Quantum bond vibrations in a C₁₆H₁₂²⁻ skeleton with one five-membered ring and two six-membered rings

In a Su–Schrieffer–Heeger model without Coulomb terms, 18 π electrons in all, each of spin ½, move on 16 carbon atoms, bonded along 1–2–3–4–5–6–2, 3–11–12–13–14–15–16–11, 4–10–9–8–7–5. The one-electron matrix h has −t on each of the 18 bonds, and each t is the coordinate of its own untruncated oscillator, with the potential (t − 1)²/κ and the quantum ω. In units of an unstrained bond's hopping, κ = 0.5 and ω = 0.1. Enclose the ground energy E, counted from the free oscillators' zero-point energy.

Bounds are rounded outwards (lower ones down, upper ones up), and both terms of a bond's energy are rounded so as to lower it. The tables' gaps come from the printed numbers.

At t = 1, det(x + h) = (x − 1)³(x + 1)³(x¹⁰ − 15x⁸ + 80x⁶ − 2x⁵ − 179x⁴ + 12x³ + 142x² − 16x − 4). The occupied Hückel levels are −2.476, −2.044, −1.679, −1.309, −1.000, −1.000, −1.000, −0.242, 0.122, which before rounding give −21.257. A Lewis structure that doubles 1–2, 3–4, 5–6, 7–8, 9–10, 11–16, 12–13, at t = 1.5, gives E ≤ −7·2.5 = −17.5.

At any geometry the electrons' energy is at least −tr|X| + 2μ, with X = h − μ, and tr|X| ≤ tr(A + XA⁻¹X)/2 for every matrix A > 0. That is quadratic in the t's, so H lies above a set of softened harmonic oscillators. For μ = 0 and a diagonal A, each atom adds −A/2. A bond gains −ct², with c the mean of 1/A on its two atoms, and its ground energy is −c/(1 − κc) + (ω/2)(√(1 − κc) − 1).
A = 2, as in McClelland's bound, gives E ≥ −16·1 − 18(0.6667 + 0.0067) = −28.1212. Better, take A = 1.4 on the one atom with one bond, 1.9 on the ten atoms with two bonds and 2.3 on the five atoms with three bonds:
one bond of type 1–3: c = 185/322, 1 − κc = 459/644, energy −0.8062 − 0.0078
seven bonds of type 2–2: c = 10/19, 1 − κc = 14/19, energy −0.7143 − 0.0071
six bonds of type 2–3: c = 210/437, 1 − κc = 332/437, energy −0.6326 − 0.0065
four bonds of type 3–3: c = 10/23, 1 − κc = 18/23, energy −0.5556 − 0.0058
So E ≥ −(1·1.4 + 10·1.9 + 5·2.3)/2 − 1·0.814 − 7·0.7214 − 6·0.6391 − 4·0.5614 = −27.894.

From above, relaxing the bonds to t = 1 + κp, with p the bond order, moves the levels to −3.15, −2.68, −2.20, −1.69, −1.35, −1.31, −1.29, −0.32, 0.17, at an elastic cost of 3.190. From the unrounded levels, that determinant gives E ≤ −24.444, and mixing in states with one phonon and one electron–hole pair gives E ≤ −24.493 (20 ms). The unrounded levels' HOMO–LUMO gap goes from 0.878 to 1.127. The tables give upper minus lower bound relative to the upper bound's gain over Hückel, here 3.236. The choice A = |X|, with μ at the Fermi level, makes the inequality exact at one geometry. At the relaxed one its diagonal is 1.21, 2.14, 1.99, 2.06, 2.09, 1.69, 1.73, 1.79, 1.79, 1.74, 2.06, 1.74, 1.79, 1.77, 1.79, 1.74. The first two rows are worked above, and each later bound is a separate certificate with a full matrix A.
A | E ≥ | gap
a number | −28.1212 | 112%
by number of bonds | −27.894 | 105%
|X| with every t ≈ 1.30 | −24.672 | 5.5%
|X| at the relaxed geometry | −24.646 | 4.7%
optimized (40 ms) | −24.637 | 4.4%

At the relaxed geometry the comparison potential touches the true one and is convex, so for classical nuclei that geometry is the global minimum (to 10⁻⁶ in energy). The optimized A leaves frequencies of 0.63 to 0.88 times ω. Against the determinant it loses 0.193, 1.4% of that in the potential's minimum and 98.6% in zero-point energy, while the phonon admixture gains 0.049. Uncertified:
bonds | Hückel p | relaxed t | mean t in the lower bound
1–2 | 0.60 | 1.31 | 1.31
2–3, 4–5 | 0.49 | 1.24 | 1.24
2–6 | 0.56 | 1.28 | 1.27
3–4 | 0.49 | 1.25 | 1.25
3–11 | 0.45 | 1.22 | 1.22
4–10 | 0.59 | 1.30 | 1.29
5–6 | 0.55 | 1.28 | 1.28
5–7 | 0.57 | 1.28 | 1.28
7–8 | 0.69 | 1.35 | 1.35
8–9 | 0.63 | 1.31 | 1.30
9–10 | 0.68 | 1.34 | 1.34
11–12, 11–16 | 0.58 | 1.29 | 1.29
12–13, 15–16 | 0.69 | 1.35 | 1.34
13–14, 14–15 | 0.65 | 1.32 | 1.32

one change | range of relaxed t | E ≥, relaxed A | E ≥, optimized A | E ≤ | gap
ω = 0.03 | as above | −24.506 | −24.503 | −24.459 | 1.4%
ω = 0.3 | as above | −25.049 | −25.005 | −24.575 | 13%
ω = 0.5 | as above | −25.452 | −25.358 | −24.644 | 21%
ω = 1 | as above | −26.458 | −26.187 | −24.779 | 40%
κ = 0.1 | 1.05 to 1.07 | −21.939 | −21.938 | −21.905 | 5.1%
κ = 0.2 | 1.09 to 1.14 | −22.619 | −22.615 | −22.553 | 4.8%
κ = 0.3 | 1.13 to 1.21 | −23.297 | −23.291 | −23.201 | 4.6%
κ = 1.2 | 1.52 to 1.85 | −29.354 | −29.321 | −29.001 | 4.1%
κ = 1.5 | 1.64 to 2.08 | unstable | −31.335 | −30.929 | 4.2%